The anatomy of a DQG certificate for HNP with N–H at 1.2 Å, (11e, 9o)

The model geometry is Cs, with these bond lengths in Å: P–N 1.55; N–H 1.02. Angle: H–N–P 125°. From there N–H is set to 1.2 Å, the pieces moving rigidly. H is the Coulomb Hamiltonian of 11 electrons in the 9 natural orbitals of a ²A′ CASSCF/cc-pVDZ solution, with 6 inner orbitals (5 a′, 1 a″) kept full. This finite model is defined by its integrals in double precision, and its lower bounds say nothing about the continuum.

Orbitals (Cs labels; main atomic weights):
1 (a′): mainly s; P 3s 78%, N 2s 11%
2 (a′): σ(P–N); N 2s 60%, P 3p 23%
3 (a′): σ(P–N); N 2p 65%, P 3p 30%
4 (a′): σ(N–H); N 2p 55%, H 1s 30%
5 (a″): π(P–N); N 2p 60%, P 3p 39%
6 (a′): in-plane π*(P–N); P 3p 75%, N 2p 14%
7 (a″): π*(P–N); P 3p 58%, N 2p 40%
8 (a′): σ*(N–H); H 1s 54%, N 2p 30%
9 (a′): σ*(P–N); P 3p 46%, N 2p 24%

The determinant Φ with occupations |222221000⟩ and unpaired spins up lies at −395.6870 hartree. E is H's lowest doublet eigenvalue, in millihartree (mEh) from there, and −E will be called the correlation energy. Which spin and symmetry blocks of the D, Q and G conditions carry the lower bound, and which squares hold its slack?

Energy bounds are rounded outwards (lower ones down, upper ones up). The gaps and percentages that follow come from the printed numbers, except the channels' shares in Φ and Ψ, which are rounded to add up to 100%.

⟨H⟩ is linear in the one- and two-electron density matrices (the moments), so its minimum under conditions that every state obeys is a lower bound, here certified in interval arithmetic. The minimizing moments are called the optimum. With annihilators a, occupations n = a†a and their total N, ⟨B†B⟩ ≥ 0 for any linear combination B of monomials aa (D), a†a† (Q) or a†a (G). For aaa (T1) or a†aa (T2), the three-electron terms cancel in ⟨B†B + BB†⟩ ≥ 0. T2′ is ⟨B†B + CC†⟩ ≥ 0, where C is of type a†aa and B adds single annihilators to it. The moments are averaged over the doublet (Φ's and Ψ's below, too), and obey the sum rules ⟨S²⟩ = 3/4 and ⟨X(N − 11)⟩ = 0 for X = 1 or a†a. So the 11 electrons form 35/2 singlet and 75/2 triplet pairs, and the 7 holes 15/2 and 27/2. The singlet operators are P(p,q) = (a_p↑a_q↓ + a_q↑a_p↓)/√2, P(p,p) = a_p↑a_p↓ and C(p,q) = (a†_p↑a_q↑ + a†_p↓a_q↓)/√2, and the triplets are represented by R(p,q) = a_p↑a_q↑ and M(p,q) = a†_p↑a_q↓. Each condition thus splits into a singlet and a triplet channel, which are matrices with a row for each operator.

Full CI (3,080 ²A′ functions) gives a state Ψ with the leading weights |222221000⟩ 0.914, |222201200⟩ 0.024, |222021020⟩ 0.0095, |221211101⟩ 0.0088, |221212100⟩ 0.0041, |222111110⟩ 0.0041 and occupations 1.995, 1.987, 1.968, 1.960, 1.917, 1.015, 0.088, 0.040, 0.030. Ψ proves E ≤ −123.751 and is numerically exact, so a lower bound's gap to that is its own slack. DQG gives E ≥ −148.7 in 0.9 s, a gap of 24.949 mEh, or 20% of the correlation energy.

The multipliers found write H − L = Σ w B†B, with L the bound and w ≥ 0 in mEh, up to the sum rules and the spin average. So in Φ the squares add up to −L = 148.7 mEh. These are the largest, with the leading terms of each normalized B (all such details are uncertified).
block | terms of B that annihilate Φ | its other terms | w | ⟨B†B⟩ in Φ | product
G singlet A′ | 0.53 C(3,9) + 0.40 C(5,7) − 0.36 C(4,8) + … | −0.18 C(6,6) − 0.18 C(1,1) + 0.17 C(7,5) + 0.15 C(4,4) + 0.11 C(9,3) + … | 1367 | 0.062 | 84.8
Q singlet A′ | 0.76 P†(2,2) + 0.35 P†(1,1) + 0.26 P†(3,3) + … | 0.10 P†(7,7) + 0.06 P†(9,9) + 0.06 P†(8,8) − 0.03 P†(8,9) − 0.02 P†(6,8) + … | 562 | 0.018 | 10.1
G singlet A′ | 0.60 C(4,8) + 0.39 C(8,8) − 0.24 C(2,4) + … | 0.31 C(4,4) − 0.10 C(3,3) − 0.08 C(1,1) + 0.08 C(8,4) − 0.06 C(5,5) + … | 857 | 0.011 | 9.43
G triplet A′ | 0.69 M(4,8) + 0.34 M(1,9) − 0.32 M(3,9) + … | −0.09 M(8,4) + 0.07 M(7,5) − 0.05 M(8,6) + 0.05 M(9,3) − 0.04 M(6,3) + … | 477 | 0.019 | 9.06
That is 76% of the sum.

In Ψ they add up to the gap, and the bound would be exact if every B annihilated Ψ. These are the largest there.
block | terms of B that annihilate Φ | its other terms | w | ⟨B†B⟩ in Ψ | product
G singlet A′ | 0.53 C(3,9) + 0.40 C(5,7) − 0.36 C(4,8) + … | −0.18 C(6,6) − 0.18 C(1,1) + 0.17 C(7,5) + 0.15 C(4,4) + 0.11 C(9,3) + … | 1367 | 0.0015 | 2.05
G singlet A′ | 0.60 C(4,8) + 0.39 C(8,8) − 0.24 C(2,4) + … | 0.31 C(4,4) − 0.10 C(3,3) − 0.08 C(1,1) + 0.08 C(8,4) − 0.06 C(5,5) + … | 857 | 0.0019 | 1.63
Q singlet A′ | 0.76 P†(2,2) + 0.35 P†(1,1) + 0.26 P†(3,3) + … | 0.10 P†(7,7) + 0.06 P†(9,9) + 0.06 P†(8,8) − 0.03 P†(8,9) − 0.02 P†(6,8) + … | 562 | 0.0024 | 1.35
G singlet A′ | 0.40 C(8,9) + 0.37 C(2,8) + 0.36 C(3,8) + … | 0.14 C(3,3) − 0.10 C(2,2) − 0.09 C(6,6) + 0.08 C(4,4) − 0.06 C(5,5) + … | 307 | 0.0033 | 1.01
That is 24% of the sum.

Each channel's share of those two sums, over all its squares before rounding, and the bound without it:
channel | rows | in Φ | in Ψ | E ≥ without it | factor on the gap
D singlet | 45 | 4% | 3% | −151.4 | ×1.11
D triplet | 36 | < 1% | 1% | −148.7 | ×1.00
Q singlet | 45 | 14% | 18% | −181.5 | ×2.31
Q triplet | 36 | < 1% | 8% | −151.6 | ×1.12
G singlet | 81 | 71% | 48% | −916 | ×31.8
G triplet | 81 | 11% | 22% | −162.4 | ×1.55

Without the G singlet, the optimum violates G, for example on orbitals 3 [σ(P–N)], 5 [π(P–N)], 7 [π*(P–N)] and 9 [σ*(P–N)]. Take B₁ = a†₇↑a₅↑, B₂ = a†₅↓a₇↓ and B₃ = a†₃↑a₉↑.
rounded mean of | Ψ | optimum
B₁†B₁ = n₅↑(1−n₇↑) = n₅↑ − n₅↑n₇↑ | 0.954 | 0.733
B₂†B₂ = (1−n₅↓)n₇↓ = n₇↓ − n₅↓n₇↓ | 0.039 | 0.177
B₃†B₃ = (1−n₃↑)n₉↑ = n₉↑ − n₃↑n₉↑ | 0.011 | 0.169
B₁†B₂ = a†₅↑a₇↑a†₅↓a₇↓ = a†₅↑a†₅↓a₇↓a₇↑ | −0.156 | −0.372
B₁†B₃ = a†₅↑a₇↑a†₃↑a₉↑ = −a†₃↑a†₅↑a₉↑a₇↑ | −0.039 | −0.347
B₂†B₃ = a†₇↓a₅↓a†₃↑a₉↑ = −a†₃↑a†₇↓a₉↑a₅↓ | 0.012 | −0.013
For B = B₁ + B₂ + B₃, the last column gives ⟨B†B⟩ = 0.733 + 0.177 + 0.169 − 2×0.372 − 2×0.347 − 2×0.013 = −0.385, against 0.638 in Ψ.

Without the Q singlet, the optimum violates Q, for example on orbitals 3 [σ(P–N)] and 6 [in-plane π*(P–N)]. Take B₁ = a†₃↑a†₃↓ and B₂ = a†₆↑a†₆↓.
rounded mean of | Ψ | optimum
B₁†B₁ = (1−n₃↑)(1−n₃↓) = 1 − n₃↑ − n₃↓ + n₃↑n₃↓ | 0.005 | −0.003
B₂†B₂ = (1−n₆↑)(1−n₆↓) = 1 − n₆↑ − n₆↓ + n₆↑n₆↓ | 0.003 | −0.004
B₁†B₂ = a₃↓a₃↑a†₆↑a†₆↓ = a†₆↑a†₆↓a₃↓a₃↑ | 0.000 | −0.073
The last column's −0.004 for B₂ is already impossible, and the cross term makes it worse. For B = B₁ + B₂, ⟨B†B⟩ = −0.003 − 0.004 − 2×0.073 = −0.153, against 0.008 in Ψ.

Without the G triplet, the optimum violates G, for example on orbitals 3 [σ(P–N)] and 9 [σ*(P–N)]. Take B₁ = a†₃↑a₃↓ and B₂ = a†₉↑a₉↓.
rounded mean of | Ψ | optimum
B₁†B₁ = (1−n₃↑)n₃↓ = n₃↓ − n₃↑n₃↓ | 0.011 | 0.009
B₂†B₂ = (1−n₉↑)n₉↓ = n₉↓ − n₉↑n₉↓ | 0.010 | −0.003
B₁†B₂ = a†₃↓a₃↑a†₉↑a₉↓ = a†₃↓a†₉↑a₉↓a₃↑ | −0.006 | −0.013
The last column's −0.003 for B₂ is already impossible, and the cross term makes it worse. For B = B₁ + B₂, ⟨B†B⟩ = 0.009 − 0.003 − 2×0.013 = −0.020, against 0.009 in Ψ.

Without the Q triplet, the optimum violates Q, for example on orbitals 5 [π(P–N)] and 7 [π*(P–N)]. For B = a†₅↑a†₇↑, B†B = (1−n₅↑)(1−n₇↑) = 1 − n₅↑ − n₇↑ + n₅↑n₇↑ has the mean 0.002 in Ψ, but −0.002 in that optimum.

Without the D singlet, the optimum violates D, for example on orbitals 6 [in-plane π*(P–N)] and 7 [π*(P–N)]. Take B₁ = a₇↓a₇↑ and B₂ = a₆↓a₆↑.
rounded mean of | Ψ | optimum
B₁†B₁ = n₇↑n₇↓ | 0.030 | 0.033
B₂†B₂ = n₆↑n₆↓ | 0.018 | 0.019
B₁†B₂ = a†₇↑a†₇↓a₆↓a₆↑ | 0.000 | −0.042
In the last column the cross term's size exceeds the Cauchy–Schwarz limit √(0.033×0.019) = 0.025. For B = B₁ + B₂, ⟨B†B⟩ = 0.033 + 0.019 − 2×0.042 = −0.032, against 0.048 in Ψ.

Dropping a single symmetry block of G gives these lower bounds, and factors on the gap.
symmetry | rows | singlet | triplet
A′ | 53 | −914 (×31.7) | −161.9 (×1.53)
A″ | 28 | −154.7 (×1.24) | −148.9 (×1.01)

Adding three-index channels to DQG, one at a time:
added | rows | E ≥ | gap closed | seconds
T1 doublet | 240 | −138.64 | 40% | 2.9
T1 quartet | 84 | −147.0 | 6.8% | 1.5
T2′ doublet | 738 | −125.192 | 94% | 15
T2′ quartet | 324 | −136.86 | 47% | 2.3
all four | 1386 | −125.192 | 94% | 20